Rydberg blockade on a pair of butterflies sharing a body site, at detuning Δ = −1

Among 7 atoms, the blockaded pairs are 1–2, 1–4, 1–5, 2–3, 2–4, 2–5, 2–6, 2–7, 3–6, 3–7. No such pair may be doubly excited. In units of half the Rabi frequency, H = −Σ σˣᵢ − Δk on the allowed configurations, where k counts excited atoms and Δ = −1. Bound the lowest energy E₀.

Bounds, including those on Hψ/ψ, ⟨k⟩ and the cliques' levels, are rounded outwards (lower ones down, upper ones up). Widths come from the printed bounds.

Keeping the blockade only inside the cliques {1,2,4}, {3,6}, {5}, {7} enlarges the space, which can only lower the energy. Each clique is then a superatom whose drive grows as √size, with lowest level −(−1 + √(1 + 4×3))/2 > −1.303, −(−1 + √(1 + 4×2))/2 = −1 and −(−1 + √(1 + 4×1))/2 > −0.619, so E₀ ≥ −1.303 − 1 − 2×0.619 = −3.541.

Off-diagonal elements are ≤ 0, so E₀ ≥ min Hψ/ψ for any ψ > 0 (Barta). The N(k) configurations with k excitations leave at most F(k) atoms free to be excited. Take ψ = 0.52ᵏ. Then Hψ/ψ (last column) is lowest for an excited set that leaves the most free:
k | N | such a set | its free atoms | F | −k/0.52 + k − 0.52F ≥
0 | 1 | {} | {1…7} | 7 | −3.64
1 | 7 | {4} | {3,5,6,7} | 4 | −3.01
2 | 11 | {4,5} | {3,6,7} | 3 | −3.41
3 | 6 | {4,5,6} | {7} | 1 | −3.29
4 | 1 | {4,5,6,7} | {} | 0 | −3.7
So this ψ gives E₀ ≥ −3.70. From above, ψ = 0.45ᵏ weights the rows by N×0.2025ᵏ ≈ 1, 1.42, 0.451, 0.0498, 0.00168. The unrounded weights give ⟨k⟩ ≥ 0.8478, so E₀ ≤ −(−1 + 2/0.45)⟨k⟩ ≤ −2.92.

Now let ψ be any function of k. Barta gives E₀ ≥ −3.29 if every ratio r(k) = ψ(k+1)/ψ(k) has F(k)r(k) ≤ 3.29 + k − k/r(k−1). Rounding each down:
  r(0) = 3.29/7 → 0.47
  r(1) = (3.29 + 1 − 1/0.47)/4 → 0.54
  r(2) = (3.29 + 2 − 2/0.54)/3 → 0.528
  r(3) = (3.29 + 3 − 3/0.528)/1 → 0.608
and finally 3.29 + 4 − 4/0.608 ≈ 0.71 ≥ 0. This is a tridiagonal eigenproblem with squared off-diagonals (k+1)F(k) = 7, 8, 9, 4. Rayleigh's upper bound replaces F(k) by its mean (k+1)N(k+1)/N(k), giving 7, 2²×11/7 ≈ 6.29, 3²×6/11 ≈ 4.91, 4²×1/6 ≈ 2.67.

Or each excited atom brings its own factor:
atoms | neighbours | factor | true occupation ≈
4, 5, 6, 7 | 4: {1,2} | 0.55 | 0.19
1, 3 | 1: {2,4,5} | 0.38 | 0.09
2 | 2: {1,3…7} | 0.24 | 0.02
Of the 26 configurations, none is worse than the first of these three:
  {4,5,6,7} excited, none free: 4 − 4/0.55 ≥ −3.273
  {3,4,5} excited, none free: 3 − 1/0.38 − 2/0.55 ≥ −3.268
  {1,3} excited, none free: 2 − 2/0.38 ≥ −3.264
So E₀ ≥ −3.273, against −3.70 with one factor.

Barta's and Rayleigh's bounds, each optimized separately, with parameters counted after symmetry and widths relative to the 3.0093 that driving provably gains:
  ψ(k), from the two tridiagonal eigenvalues (4 parameters): [−3.2845, −2.9358], 12%
  a factor per excited atom (3 parameters): [−3.2196, −3.0057], 7.1%
  × a function of k (6 parameters): [−3.0786, −3.0080], 2.3%
  × a factor per free atom (7 parameters): [−3.0115, −3.0092], 0.076%
  × second-neighbour pair factors (9 parameters): [−3.00972, −3.00930], 0.014%
  eigenvector (all 26 configurations): [−3.00931, −3.00930]

Eigenvectors also give E₀ ≥ −2.7875 at Δ = −1.25 and −3.2636 at −0.75. By concavity in Δ, the ground state's ⟨k⟩ lies between 4(3.0093 − 2.7875) = 0.8872 and 4(3.2636 − 3.0093) = 1.0172.